The ground-state spin of Ni₄Mn₄ as a triple cubane

Sites 1, 2, 7, 8 are Ni²⁺ (s = 1); sites 3, 4, 5, 6 are Mn²⁺ (s = 5/2). H = Σ J Sᵢ·Sⱼ over 16 bonds (model values, cm⁻¹):
J = 4 on 1–2, 1–3, 1–4, 2–3, 2–4, 5–7, 5–8, 6–7, 6–8, 7–8
J = 1 on 3–4, 3–5, 3–6, 4–5, 4–6, 5–6
Without diagonalizing, which total spin from 0 to 14 has the least energy E(S)? M is the total Sᶻ.

Bounds are rounded outwards (lower ones down, upper ones up). Differences and the percentage come from the printed bounds.

Lieb–Mattis fails on the loop 1–2–3–1, with its 3 antiferromagnetic bonds. A best collinear state turns 3, 4, 7, 8 down and frustrates 1–2, 3–4, 5–6, 7–8, for an energy −125.5 + 2×20.5 = −84.5 and |M| = 0.

S(A) sums the spins on the sites A, and a ⊗ b → c gives the sizes of two spins and of their sum. In a coupled state Sᵢ acts as gᵢS(A) (projection theorem), with g = 1 at first. Joining A to B adds the energy K times the product S(A)·S(B), where K = Σ J gᵢgⱼ over the bonds between them:
  Align S(1,2) to 2: g = 1/2, inner bonds 4×1 = 4.
  Align S(3,4) to 5: g = 1/2, inner bonds 1×6.25 = 6.25.
  Align S(5,6) to 5: g = 1/2, inner bonds 1×6.25 = 6.25.
  Align S(7,8) to 2: g = 1/2, inner bonds 4×1 = 4.
  S(1,2) with S(3,4), 2 ⊗ 5 → 3: product (12 − 6 − 30)/2 = −12, K = 4×4×(1/2)×(1/2) = 4, energy −48; g scales by (6 − 12)/12 = −1/2 and 3/2.
  S(5,6) with S(7,8), 5 ⊗ 2 → 3: product (12 − 30 − 6)/2 = −12, K = 4×4×(1/2)×(1/2) = 4, energy −48; g scales by (30 − 12)/12 = 3/2 and −1/2.
  S(1,2,3,4) with S(5,6,7,8), 3 ⊗ 3 → 0: product (0 − 12 − 12)/2 = −12, K = 4×1×(3/4)×(3/4) = 2.25, energy −27.
So min E ≤ 2×4 + 2×6.25 − 2×48 − 27 = −102.5, with S = 0. A matrix-product state certifies E(0) ≤ −102.7. Any sector with a lower bound above that is out.

Split H − 8M into solvable pieces, whose minima add up to a lower bound. M′ is a piece's own M:
  (2/3) S₃·S(1,2) − M′ is least at 5/2 ⊗ 2 → 1/2: (2/3)×(−7) − 1×(1/2) = −31/6; likewise S₄·S(1,2), S₅·S(7,8) and S₆·S(7,8)
  S(1,2,3)² − 3M′ is least at spin 1/2: 3/4 − 3×(1/2) = −3/4; likewise S(1,2,4)², S(5,7,8)² and S(6,7,8)²
  (1/2) S(3,4,5,6)² − 4M′ is least at spin 3: (1/2)×12 − 4×3 = −6
  (4/3) S(1,2)·S(3,4) is least at 2 ⊗ 5 → 3: (4/3)×(−12) = −16; likewise S(5,6)·S(7,8)
Bonds in several pieces get their full J: 2×2 = 4 on 1–2; 2 + 4/3 + 2/3 = 4 on 1–3 (and bonds equivalent by symmetry). The pieces' fields total 2×3 + 2×1 = 8 on 1, 2, 7, 8; 4 + 3 + 1 = 8 on 3, 4, 5, 6. Subtract the squares' s(s+1) terms, 137/2. The sum is −4×31/6 − 4×3/4 − 6 − 2×16 − 137/2 = −781/6, so at M = S, E(S) ≥ −781/6 + 8S. That reaches −102.7 at S ≈ 3.43, and excludes S ≥ 4.

A moment bound minimizes ⟨H⟩ requiring only ⟨O†O⟩ ≥ 0 for spin polynomials O of a given degree (at degree 3, scalars and vectors on connected sites), and that S² acts as S(S+1) in the moments used. Optimality adds two facts about a sector's lowest state: ⟨[H, Sᵢ·Sⱼ×Sₖ]⟩ = 0, and ⟨[O, [H, O]]⟩ ≥ 0 for O = Σ c Sᵢ·Sⱼ. Certified bounds on E(S) (costs are for S = 0), with a dash where one wasn't run:
S | multiplets | degree 1 (6 moments, <0.1 s) ≥ | degree 2 (53, <0.1 s) ≥ | + optimality (53, 0.1 s) ≥ | + degree 3 (207, 1 s) ≥ | trial ≤
0 | 330 | −135.37 | −102.71 | −102.71 | −102.71 | −102.70
1 | 933 | −133.41 | −101.01 | −101.01 | −101.00 | −100.99
2 | 1383 | −129.47 | −97.59 | – | – | –
3 | 1624 | −123.51 | −92.39 | – | – | –
The spins not listed are already excluded.

Degree 1 removes none; degree 2 removes S = 1, 2 and 3. E(0) is enclosed to 0.01 cm⁻¹ (0.0097% of 102.7). So the ground state has S = 0, as the collinear state suggests. The lowest level of another spin lies between −101 + 102.7 = 1.7 and −100.99 + 102.71 = 1.72 cm⁻¹ higher.

Uncertified, symmetrized ⟨Sᵢ·Sⱼ⟩ at S = 0 in the last relaxation (trial state in brackets), for one bond of each symmetry class: 1.00 (1.00) on 1–2, −2.99 (−2.99) on 1–3, 6.25 (6.25) on 3–4, −6.85 (−6.85) on 3–5.